Ising network of six spins with a uniform cavity mode

With Pauli matrices X, Y, Z, and no cut-off on the quanta, whose energy is the unit,
H = h + a†a + gV(a + a†), g = 0.4,
h = X₁ + X₂ + X₃ + X₄ + X₅ + X₆ − 0.25(Z₁Z₂ + Z₁Z₄ + Z₂Z₃ + Z₂Z₅ + Z₂Z₆ + Z₃Z₄ + Z₄Z₅ + Z₄Z₆),
V = Z₁ + Z₂ + Z₃ + Z₄ + Z₅ + Z₆.
Enclose the lowest energy E.

Bounds are rounded outwards (lower ones down, upper ones up). Gaps come from the printed numbers.

h has the lowest level −6.134. With |A|² = A†A, dropping |a + gV|² leaves h − 0.16V² ≥ −9.168, where
V² = 6 + 2(Z₁Z₂ + Z₁Z₃ + Z₁Z₄ + Z₁Z₅ + Z₁Z₆ + Z₂Z₃ + Z₂Z₄ + Z₂Z₅ + Z₂Z₆ + Z₃Z₄ + Z₃Z₅ + Z₃Z₆ + Z₄Z₅ + Z₄Z₆ + Z₅Z₆).
The bound ignores the commutators
C = [h, V] = −2i(Y₁ + Y₂ + Y₃ + Y₄ + Y₅ + Y₆),
D = [V, C] = −4(X₁ + X₂ + X₃ + X₄ + X₅ + X₆),
C†C = 24 + 8(Y₁Y₂ + Y₁Y₃ + Y₁Y₄ + Y₁Y₅ + Y₁Y₆ + Y₂Y₃ + Y₂Y₄ + Y₂Y₅ + Y₂Y₆ + Y₃Y₄ + Y₃Y₅ + Y₃Y₆ + Y₄Y₅ + Y₄Y₆ + Y₅Y₆).

Eigenstates have ⟨[H, Va]⟩ = ⟨(C − V)a − gV²⟩ = 0. Adding cg times this and its adjoint turns the square into |a + g(1 − c)V − gcC|², and leaves h − g²[(1 + c²)V² − c(1 − c)D + c²C†C]. Its lowest level, a lower bound on E for any c, is at least −9.119 at c = 0.03, −9.096 at 0.05, −9.075 at 0.1, −9.107 at 0.15 and −9.197 at 0.2 (near the best of eleven values tried, 20 ms in all). For c = 0.1 the operator is
h − 0.1616V² + 0.0144D − 0.0016C†C = −1.008 + 0.9424(X₁ + X₂ + X₃ + X₄ + X₅ + X₆) − 0.0128(Y₁Y₂ + Y₁Y₃ + Y₁Y₄ + Y₁Y₅ + Y₁Y₆ + Y₂Y₃ + Y₂Y₄ + Y₂Y₅ + Y₂Y₆ + Y₃Y₄ + Y₃Y₅ + Y₃Y₆ + Y₄Y₅ + Y₄Y₆ + Y₅Y₆) − 0.5732(Z₁Z₂ + Z₁Z₄ + Z₂Z₃ + Z₂Z₅ + Z₂Z₆ + Z₃Z₄ + Z₄Z₅ + Z₄Z₆) − 0.3232(Z₁Z₃ + Z₁Z₅ + Z₁Z₆ + Z₂Z₄ + Z₃Z₅ + Z₃Z₆ + Z₅Z₆).

The adiabatic bound works with the coordinate q = (a + a†)/2 instead. The zero-point energy of an oscillator of frequency κ gives a†a ≥ (1 − κ²)q² − (1 − κ)/2, and what is left can be minimized at each q. The lowest level of h + 0.8qV is concave in q, so it lies above its chords, and its slope is at most 4.8 in size. At q = 0, ±0.4, …, ±2.8 it is at least −6.135, −6.744, −8.011, −9.529, −11.173, −12.891, −14.657, −16.455. With κ = 0.05 the worst piece is −4.061 − 4.415q + 0.9975q² − 0.475, at q ≈ 2.213, so E ≥ −9.422. A finer and wider grid gives −9.416 at κ = 0.05, and a coherent state at q = 2.2 gives E ≤ −8.928.

Ritz gives −6.758 with 1 quantum, −7.296 with 2, −8.122 with 4, −8.815 with 8 and −8.95595 with 16. From below, E ≥ x if every 64×64 pivot Fₙ = h + n − x − (n + 1)g²VFₙ₊₁⁻¹V is positive, where a completed square shows Fₙ ≥ n/2 for large n. With that and Ritz at 39 quanta, E is in [−8.9561468, −8.9561467] (0.2 s). Relative to the shift from h's level (≈ 2.82) the gaps are 7.5% (square), 4.2% (commutator) and 16% (adiabatic).

uncertified means | h | V² | D | C†C
lowest level at c = 0 | −4.55 | 28.84 | 12.03 | 14.99
at c = 0.1 | −4.36 | 30.00 | 10.94 | 16.95
Ritz state, with ⟨a†a⟩ ≈ 4.8 | −4.09 | 31.11 | 9.59 | 23.40

As g varies, with the lower bounds on the left:
g | square | commutator (c) | adiabatic (κ) | E | coherent state
0.1 | −6.230 | −6.201 (0.25) | −6.210 (0.85) | [−6.177, −6.176] | −6.134
0.2 | −6.571 | −6.464 (0.25) | −6.507 (0.4) | [−6.353, −6.352] | −6.147
0.3 | −7.403 | −7.262 (0.15) | −7.455 (0.1) | [−7.059, −7.058] | −6.981
0.4 | −9.168 | −9.075 (0.1) | −9.416 (0.05) | [−8.957, −8.956] | −8.928
0.6 | −15.671 | −15.628 (0.05) | −16.064 (0) | [−15.572, −15.571] | −15.562
0.8 | −25.466 | −25.439 (0.03) | −25.900 (0) | [−25.403, −25.402] | −25.399